A Delsarte–Yudin test of the axes through a cyclic code of length 33 and dimension 13 over GF(2) as a ground state of exp(−2r²) on ℝP³²

N = 4096 undirected axes in ℝ³³ act as classical particles. Two at an angle θ have the distance r = sin θ. The energy E sums exp(−2r²) over all 8386560 pairs, and E₀ is its minimum. The candidate is the axes through the sequences of length 33 over GF(2) that obey the linear recurrence with characteristic polynomial z¹³ + z⁸ + z⁷ + z⁶ + z⁵ + 1, with each symbol replaced by ±1 and the whole vector normalized.

Bounds are rounded outwards (lower ones down, upper ones up). Unlike other decimals, differences from a bound (also as percentages) use its printed value, and shares of the slack are rounded so that they add up.

Words that differ in w places have the inner product 1 − (2/33)w. The code is linear, and listing it gives each word's partners as 165 at w = 10, 201 at w = 11, 396 at w = 12, 528 at w = 13, 495 at w = 14, 1155 at w = 15, 1155 at w = 16, 1155 at w = 17, 1155 at w = 18, 495 at w = 19, 528 at w = 20, 396 at w = 21, 201 at w = 22, 165 at w = 23, 1 at w = 33. Opposite points share an axis, so the counts at ± each inner product are added and halved.

With t = cos²θ, a pair has f(t) = exp(2t − 2). The zonal polynomials of ℝP³² are P₁ = (33t − 1)/32, P₂ = (1295t² − 210t + 3)/1088, P₃ = (19721t³ − 7215t² + 555t − 5)/13056, … Decimals are calculated from unrounded values, and then rounded.
t | partners n | f | P₁ | P₂ | P₃
1/1089 | 1155 | 0.13558406 | −1/33 | 3061/1185921 | −0.00034440
1/121 | 1155 | 0.13759082 | −1/44 | 619/497794 | −6.8542×10⁻⁵
25/1089 | 495 | 0.14169388 | −1/132 | −0.0010464 | 0.00031995
49/1089 | 528 | 0.14807903 | 1/66 | −0.0035176 | 0.00054853
9/121 | 396 | 0.15704236 | 1/22 | −1248/248897 | 0.00034313
1/9 | 201 | 0.16901332 | 1/12 | −11/2754 | −61/148716
169/1089 | 165 | 0.18458901 | 17/132 | 0.0014692 | −0.0014496
So E/N = ½ Σ n f = 295.22941. The candidate's structure factors S_k = 1 + Σ n P_k are S₁ = 0, S₂ = 303104/610929, S₃ = 0.78531, so it's a 1-design. Any configuration's S_k are sums of squares, and for h = Σ c_k P_k,
2E/N = 4096c₀ − h(1) + Σ n (f − h) + Σ_(k≥1) c_k S_k.
A bound needs h ≤ f and c₁, c₂, … ≥ 0.

In an ideal 2-design, the 4095 partners would have Σt = 4063/33, Σt² = 3711/385. Radau quadrature puts them at 0 and the root of 142205t − 11133, that is at 0, 0.0783, with weights 2522.34, 1572.66. Let h touch f nearby. The divided differences of f at 0, 1/13, 1/13 are
order 0: 0.13533528, 0.15784309, 0.15784309
order 1: 0.29260148, 0.31568618
order 2: 0.30010112
Newton's products expand as
t = 1/33 + (32/33) P₁
t(t − 1/13) = 4/15015 + (1312/15873) P₁ + (1088/1295) P₂
So h = 0.14428194 + 0.30853995 P₁ + 0.25213129 P₂. The slack f − h = t(t − 1/13)² f⁽³⁾(ξ)/6 is nonnegative, like every derivative of f. Hence E₀/N ≥ (4096c₀ − h(1))/2 ≈ (4096 × 0.14428194 − 0.70495318)/2, and
295.1369 ≤ E₀/N ≤ 295.2295.

These bounds differ by 0.0926, which is 38% of the 0.245 saved over random positions. Of the slack, 0.7% comes from t = 1/1089, 4.8% from t = 1/121, 3.5% from t = 25/1089, 2.6% from t = 49/1089, under 0.1% from t = 9/121, 2.9% from t = 1/9, 17.9% from t = 169/1089 and 67.6% from S₂.

Lower degrees give 294.27 (degree 1, contacts at 0.03).